The lowest energy per electron in the attractive Hubbard model on a two-dimensional net with hexagons, 8-rings and four sites per cell

Spin-½ electrons move on an infinite two-dimensional lattice with sites A, B, C and D in each cell. Each cell's bonds, with the far end's cell offset in brackets, are of three types:
  α: A–B, A–D, B–C(1,1), C–D(1,1)
  β: A–C
  γ: C–A(0,1)
Coordination numbers are 4 for A and C, and 2 for B and D.

  H = −Σ_bonds t T_ij + Σ_sites U d_i,

with T_ij = Σ_σ (c†_iσ c_jσ + h.c.), n_i = n_i↑ + n_i↓ and d_i = n_i↑ n_i↓. Here t = 1 and U = −8. What is the least x = x_c for which H + xN ≥ 0 at every electron number N? Then −x_c is the infimum of the energy per electron.

Bounds are rounded outwards (lower ones down, upper ones up), and Lanczos's values of Δ up. Percentages come from the printed bounds.

A lower bound on x_c. A pair of energy Δ shows that x_c ≥ −Δ/2. At wave vector k the one-electron levels solve ε⁴ − (6 + 2 cos k₂)ε² + (2 cos k₁ + 4 cos(k₁ + k₂) + 2 cos(k₁ + 2k₂))ε + 2 − 2 cos(2k₁ + 2k₂) = 0. Apply 2 c†_A↑ c†_A↓ + c†_B↑ c†_B↓ + 2 c†_C↑ c†_C↓ + c†_D↑ c†_D↓, summed over the cells R with phase exp(ik·R) at k = (0, 0), to the empty lattice. Lanczos's recursion from this state has the diagonal elements −8, 0, −16/417, ≈−0.22475, ≈−0.60032 and squared couplings 13.6, 834/85, ≈10.840, ≈14.020. Numbers marked ≈ are rounded from exact fractions, which the later steps use. Two vectors give Δ = −4 − √(16 + 13.6) ≤ −9.4405, and further ones −9.5885, −9.6104 and −9.6155.
A larger basis has every configuration, up to translation, that H reaches in a few steps from a pair within one site. With 98 of them, the lowest Δ is about −9.614 at k = (0, 0), −9.417 at (0, π/2), −9.255 at (0, π), −9.401 at (2π/3, −2π/3), −9.314 at (2π/3, 2π/3), −9.436 at (π, 0) and −9.261 at (π, π). At k = (0, 0) the proved bounds are:
steps | configurations | x_c is at least
1 | 16 | 4.7229
2 | 44 | 4.7969
3 | 98 | 4.8072
4 | 174 | 4.8090
6 | 386 | 4.8092
Going on to 866 configurations adds nothing at this precision.
One electron at k = (0, 0) has energy at most −3.2360, so x_c ≥ 3.236, which is no better.

An upper bound. Spread the terms of one cell of H + xN over equivalent places in a cluster operator h, or in several (I, II, …). The whole is then a positive sum of symmetric copies of these, so if the empty state is lowest in each, it is an exact ground state. The table has the least x for which this was proved, with each type of term's total shared equally and with the shares optimized. In equal sharing, each of several clusters counts once for every symmetric copy that it has per cell. The equivalent sites are A ~ C and B ~ D. Sites are named by position, so B10 is site B of cell (1,0).
row | sites | bonds | equal weights | optimized | excess over 4.8092 | seconds
(a) | A00 C00; A00 B00; C00 A01 | 1β; 1α; 1γ | 6.473 | 5.742 | 19% | <0.1
(b) | A00 B00 C00; A00 C00 A01 | 1α 1β; 1β 1γ | 6.335 | 5.452 | 13% | 0.2
(c) | A00 B00 C00; B00 C11 A12 | 1α 1β; 1α 1γ | 5.802 | 5.445 | 13% | 0.1
(d) | A00 B00 C00 A01 | 1α 1β 1γ | 6.168 | 5.410 | 12% | 0.1
(e) | A00 C00 A01 D11 | 1α 1β 1γ | 6.326 | 5.255 | 9.3% | <0.1
(f) | A00 B00 C00 A01 D11 | 2α 1β 1γ | 5.624 | 5.222 | 8.6% | 0.2
(g) | B00 A11 C11 A12 D22 | 2α 1β 1γ | 6.154 | 5.121 | 6.5% | 0.1
(h) | A00 B00 C00 D00 A01 D11 | 3α 1β 1γ | 5.526 | 5.174 | 7.6% | 0.3
(i) | A00 B00 A11 C11 A12 D22 | 3α 1β 1γ | 6.019 | 5.009 | 4.2% | 0.4
(j) | A00 B00 C00 A01 A11 C11 D11 | 4α 2β 1γ | 5.580 | 5.040 | 4.8% | 1
(k) | A00 B00 A11 C11 A12 A22 D22 | 4α 1β 1γ | 6.277 | 4.974 | 3.4% | 0.8

Row (a), with sites numbered from 1 as listed, has bonds β 12 in I, α 12 in II and γ 12 in III. At x = 5.75, take
  h on I = −T_12 − 7.445(d_1 + d_2)/2 + 4.598(n_1 + n_2)/2.
  h on II = −4 T_12 − 1.11 d_1 − 16 d_2 + 2.305 n_1 + 11.5 n_2.
  h on III = −T_12 − 7.445(d_1 + d_2)/2 + 4.597(n_1 + n_2)/2.
With 1, 2, … electrons the lowest levels are all positive: about 1.30, 0.005, 2.17, 1.75 on I; 0.81, 0.02, 7.24, 10.50 on II; 1.30, 0.004, 2.17, 1.75 on III. So x_c ≤ 5.75. The table's 5.742 has a separate certificate, not shown, with less rounded coefficients.

Row (b) has bonds α 12, β 13 in I and β 12, γ 23 in II. At x = 5.46, take
  h on I = −4 T_12 − 0.597 T_13 − 7.542 d_1 + 0.193 d_3 − 16 d_2 + 5.466 n_1 + 0.094 n_3 + 10.92 n_2.
  h on II = −0.403 T_12 − T_23 + 0.125 d_1 − 6.559 d_2 − 2.217 d_3 + 0.054 n_1 + 3.796 n_2 + 1.51 n_3.
The levels are all positive: about 0.005, 0.01, 0.30, 0.65, 8.58, 9.61 on I; 0.002, 0.005, 0.12, 0.29, 1.81, 2.07 on II. So x_c ≤ 5.46. The table's 5.452 has a separate certificate.

Row (g) has bonds α 13 35, β 23, γ 34. At x = 5.13, take
  h = −4(T_13 + T_35)/2 − T_23 − T_34 − 0.889 d_2 − 14.222 d_3 − 0.889 d_4 − 16(d_1 + d_5)/2 + 0.769 n_2 + 8.722 n_3 + 0.769 n_4 + 10.26(n_1 + n_5)/2.
The levels are all positive: about 0.46, 0.01, 0.61, 0.58, 1.85, 1.77, 3.82, 3.71, 8.59, 9.04. So x_c ≤ 5.13. The table's 5.121 has a separate certificate.

Row (i) has bonds α 12 24 46, β 34, γ 45. At x = 5.01, take
  h = −1.067 T_12 − 2.052 T_24 − 0.881 T_46 − T_34 − T_45 + 0.151 d_1 − 1.415 d_3 − 13.322 d_4 − 1.414 d_5 − 13.754 d_2 − 2.246 d_6 + 0.148 n_1 + 1.012 n_3 + 7.848 n_4 + 1.012 n_5 + 8.488 n_2 + 1.532 n_6.
The levels are all positive: about 0.0002, 0.001, 0.04, 0.17, 0.53, 0.65, 1.19, 1.31, 3.22, 3.59, 7.53, 8.08. So x_c ≤ 5.01. The table's 5.009 has a separate certificate.

Row (k) is best, and equal weights reach only 5.526. Result: 4.8092 ≤ x_c ≤ 4.974. So no larger complex can lie more than 0.1648 per electron below the best of the trial states. The upper bound comes from row (k), by a separate certificate that is not shown.